The ground-state spin of Cr₆Mn as a ring of 7

Sites 1…6 are Cr³⁺ (s = 3/2); site 7 is Mn²⁺ (s = 5/2). H = Σ J Sᵢ·Sⱼ over 7 bonds (model values, cm⁻¹):
J = 12 on 1–2, 2–3, 3–4, 4–5, 5–6
J = 10 on 1–7, 6–7
Without diagonalizing, which total spin from 1/2 to 23/2 has the least energy E(S)? M is the total Sᶻ.

Bounds are rounded outwards (lower ones down, upper ones up) unless marked “about”. Differences and the percentage come from the printed bounds.

Lieb–Mattis fails on the loop 1–2–3–4–5–6–7–1, with its 7 antiferromagnetic bonds. A best collinear state turns 2, 4, 7 down and frustrates 5–6, for an energy −210 + 2×27 = −156 and |M| = 1/2. Others tie with it at |M| = 5/2.

S(A) sums the spins on the sites A, and a ⊗ b → c gives the sizes of two spins and of their sum. In a coupled state Sᵢ acts as gᵢS(A) (projection theorem), with g = 1 at first. Joining A to B adds the energy K times the product S(A)·S(B), where K = Σ J gᵢgⱼ over the bonds between them:
  S₁ with S₇, 3/2 ⊗ 5/2 → 1: product (2 − 3.75 − 8.75)/2 = −5.25, K = 10, energy −52.5; g scales by (3.75 − 5.25)/2 = −3/4 and 7/4.
  S(1,7) with S₆, 1 ⊗ 3/2 → 1/2: product (0.75 − 2 − 3.75)/2 = −2.5, K = 10×(7/4) = 17.5, energy −43.75; g scales by (2 − 2.5)/0.75 = −2/3 and 5/3.
  S(1,6,7) with S₅, 1/2 ⊗ 3/2 → 1: product (2 − 0.75 − 3.75)/2 = −1.25, K = 12×(5/3) = 20, energy −25; g scales by (0.75 − 1.25)/2 = −1/4 and 5/4.
  S(1,5,6,7) with S₄, 1 ⊗ 3/2 → 1/2: product (0.75 − 2 − 3.75)/2 = −2.5, K = 12×(5/4) = 15, energy −37.5; g scales by (2 − 2.5)/0.75 = −2/3 and 5/3.
  S(1,4,5,6,7) with S₂, 1/2 ⊗ 3/2 → 2: product (6 − 0.75 − 3.75)/2 = 0.75, K = 12×(1/12) = 1, energy 0.75; g scales by (0.75 + 0.75)/6 = 1/4 and 3/4.
  S(1,2,4,5,6,7) with S₃, 2 ⊗ 3/2 → 1/2: product (0.75 − 6 − 3.75)/2 = −4.5, K = 12×(3/4) + 12×(5/12) = 14, energy −63.
So min E ≤ −52.5 − 43.75 − 25 − 37.5 + 0.75 − 63 = −221, with S = 1/2. A matrix-product state certifies E(1/2) ≤ −244.99. Any sector with a lower bound above that is out.

Split H − 36M into solvable pieces, whose minima add up to a lower bound. M′ is a piece's own M:
  12 S₁·S₂ − 12M′ is least at 3/2 ⊗ 3/2 → 0: 12×(−3.75) − 12×0 = −45; likewise S₅·S₆
  5.2 S₁·S₇ − 12M′ is least at 3/2 ⊗ 5/2 → 2: 5.2×(−3.25) − 12×2 = −40.9; likewise S₆·S₇
  12 S₂·S₃ − 24M′ is least at 3/2 ⊗ 3/2 → 1: 12×(−2.75) − 24×1 = −57; likewise S₄·S₅
  12 S₃·S₄ − 12M′ is least at 3/2 ⊗ 3/2 → 0: 12×(−3.75) − 12×0 = −45
  4.8 S₇·S(1,6) − 12M′ is least at 5/2 ⊗ 3 → 3/2: 4.8×(−8.5) − 12×(3/2) = −58.8
Bonds in several pieces get their full J: 5.2 + 4.8 = 10 on 1–7 (and bonds equivalent by symmetry). The pieces' fields total 3×12 = 36 on 1, 6, 7; 24 + 12 = 36 on 2, 3, 4, 5. The sum is −2×45 − 2×40.9 − 2×57 − 45 − 58.8 = −389.6, so at M = S, E(S) ≥ −389.6 + 36S. That reaches −244.99 at S ≈ 4.02, and excludes S ≥ 9/2.

A moment bound minimizes ⟨H⟩ requiring only ⟨O†O⟩ ≥ 0 for spin polynomials O of a given degree (at degree 3, scalars and vectors on connected sites), and that S² acts as S(S+1) in the moments used. Optimality adds two facts about a sector's lowest state: ⟨[H, Sᵢ·Sⱼ×Sₖ]⟩ = 0, and ⟨[O, [H, O]]⟩ ≥ 0 for O = Σ c Sᵢ·Sⱼ. Certified bounds on E(S) (costs are for S = 1/2), with a dash where one wasn't run:
S | multiplets | degree 1 (12 moments, <0.1 s) ≥ | degree 2 (135, 0.1 s) ≥ | + optimality (135, 0.3 s) ≥ | + degree 3 (364, 0.6 s) ≥ | trial ≤
1/2 | 240 | −306.28 | −247.05 | −246.79 | −245.44 | −244.99
3/2 | 426 | −300.72 | −243.72 | −243.30 | −241.89 | −241.02
5/2 | 524 | −285.44 | −230.06 | – | – | –
7/2 | 525 | −264.06 | −208.54 | – | – | –
The spins not listed are already excluded.

Degree 1 removes none; degree 2 removes S = 3/2, 5/2 and 7/2. E(1/2) is enclosed to 0.45 cm⁻¹ (0.18% of 244.99). So the ground state has S = 1/2. The lowest level of another spin lies between −241.89 + 244.99 = 3.1 and −241.02 + 245.44 = 4.42 cm⁻¹ higher. In H − hM, no higher spin crosses before h = 3.1 cm⁻¹, about 3.3 T at g = 2 (0.9337 cm⁻¹ per tesla).

Uncertified, symmetrized ⟨Sᵢ·Sⱼ⟩ at S = 1/2 in the last relaxation (trial state in brackets), for one bond of each symmetry class: −2.32 (−2.31) on 1–2, −4.50 (−4.49) on 1–7, −3.00 (−3.00) on 2–3, −2.33 (−2.32) on 3–4.